The Ising ferromagnet in a field on a two-dimensional net with coordination 2 and 4, from its Lee–Yang zeros

The infinite net has sites A, B and C in each cell (r₁,r₂). The bonds are A–A(0,1), A–B, A–B(−1,0), B–C, B–C(1,−1) and their translates, where a bare letter means cell 0. Relative to all spins up, each bond of unlike spins has weight u = e^(−2βJ) = 1/3, and each down spin z = e^(−2βh) = 1/2. Bound p = lim (ln Z)/N per site.

Bounds, including that on the zeros' angle, are rounded outwards (lower ones down, upper ones up). Gaps come from the printed numbers.

By Lee and Yang all zeros lie at z = e^(iθ), so p is the mean of g(x) = ½ ln(1/4 + (1/2)x) over x = 2 − 2cos θ in [0, 4], and g's derivatives alternate in sign. The cluster expansion p = Σ bₖzᵏ gives cₖ = ⟨cos kθ⟩ = −k bₖ, and then ⟨x⟩ = 2 − 2c₁, ⟨x²⟩ = 6 − 8c₁ + 2c₂, and so on.

A cell has one site of coordination 2 and two sites of coordination 4, five bonds, no triangles and no four-rings. Expanding the density of down spins on Weitz's tree of self-avoiding walks gives, per cell of three sites:
3b₁ = u² + 2u⁴, so c₁ = −11/243
3b₂ = (3/2)u⁴ + u⁶ − 4u⁸, so c₂ ≈ −0.01285
3b₃ = u⁴ + (4/3)u⁶ − 2u⁸ − 13u¹⁰ + (41/3)u¹², so c₃ ≈ −0.01368
3b₄ = 2u⁶ + (11/4)u⁸ − 21u¹⁰ − (35/2)u¹² + 91u¹⁴ − 58u¹⁶, so c₄ ≈ −0.003722
3b₅ = u⁶ + 8u⁸ − (59/5)u¹⁰ − 96u¹² + 129u¹⁴ + 288u¹⁶ − 594u¹⁸ + (1382/5)u²⁰, so c₅ ≈ −0.003738
3b₆ = (15/2)u⁸ + 18u¹⁰ − 157u¹² − 122u¹⁴ + 1114u¹⁶ − (998/3)u¹⁸ − (5913/2)u²⁰ + 3845u²² − (8501/6)u²⁴, so c₆ ≈ −0.002303
The next cₖ are about −0.00200, −0.00144, −0.00127, −0.00100, −0.000866, −0.000725, −0.000621.

For k = 0, 1, …, the moments mₖ = ⟨xᵏ⟩ begin 1, 508/243, 124720/19683, then about 21.2311, 74.5615, 269.091. The means of (4 − x)xᵏ begin 464/243, 39872/19683, then about 4.11460, 10.3630, 29.1548. These means, and the rules and series below, use the unrounded cₖ.

A Gauss, Radau or Lobatto rule replaces the spectrum by a few weighted nodes with the same moments up to order K, fixing none, one or both ends of x's range as nodes. The others are the roots of a polynomial that is orthogonal under the weight which vanishes at those ends. The rule integrates a Hermite interpolant of g, whose remainder has one sign, so rules with a node at 0 give lower bounds and the others upper bounds.
K = 1: Lobatto gives (116/243) g(0) + (127/243) g(4) ≈ −0.331 + 0.212, so p ≥ −0.119.
   Gauss gives g(508/243), so p ≤ 0.130.
K = 2: Radau gives 0.3103 g(0) + 0.6897 g(3.031) ≈ −0.2151 + 0.1960, so p ≥ −0.020.
   Radau gives 0.6497 g(1.061) + (907/2589) g(4) ≈ −0.0805 + 0.1420, so p ≤ 0.062.
K = 3: Lobatto gives 0.22804 g(0) + 0.50655 g(2.0312) + 0.2654 g(4) ≈ −0.1581 + 0.0597 + 0.1076, so p ≥ 0.009.
   Gauss, from the roots of 220401x² − 895080x + 474640, gives 0.4786 g(0.6271) + 0.5214 g(3.434) ≈ −0.1372 + 0.1764, so p ≤ 0.040.
K = 4: Radau, from the roots of x² − 5.0410x + 5.1235, gives 0.1799 g(0) + 0.3995 g(1.412) + 0.4206 g(3.629) ≈ −0.125 − 0.009 + 0.152, so p ≥ 0.018.
   Radau, from the roots of x² − 3.0515x + 1.0824, gives 0.3767 g(0.4097) + 0.4101 g(2.642) + 0.2132 g(4) ≈ −0.148 + 0.093 + 0.086, so p ≤ 0.031.

Gaps are relative to the last row's midpoint, p ≈ 0.0249, and some odd K are skipped.
K | p ≥ | p ≤ | gap/p
5 | 0.0223 | 0.0274 | 20%
6 | 0.0238 | 0.0260 | 8.8%
7 | 0.02443 | 0.02537 | 3.8%
8 | 0.02469 | 0.02511 | 1.7%
10 | 0.024858 | 0.024944 | 0.35%
12 | 0.024892 | 0.024911 | 0.076%
13 | 0.0248970 | 0.0249053 | 0.033%
These rules and 13 exact moments took 6 s. Up to K = 2 the lower rules don't beat the trivial p ≥ 0. The cluster expansion begins with about 0.022634 + 0.0016067 + 0.00056981 + 5.8161×10⁻⁵ ≈ 0.02487. Over a range of z, until the bounds grow wide, K = 8 gives:
z | p ≥ | p ≤
1/10 | 0.004595 | 0.004596
1/4 | 0.011793 | 0.011795
1/2 | 0.02469 | 0.02511

The magnetization is M = ⟨(3/4)/(1/4 + (1/2)x)⟩. That function's derivatives have the opposite signs, so the K = 13 rules swap sides and give 0.94395 ≤ M ≤ 0.94419. The lowest node of the upper rule for p, x = 0.0530, proves that zeros come within 0.231 radians of z = 1.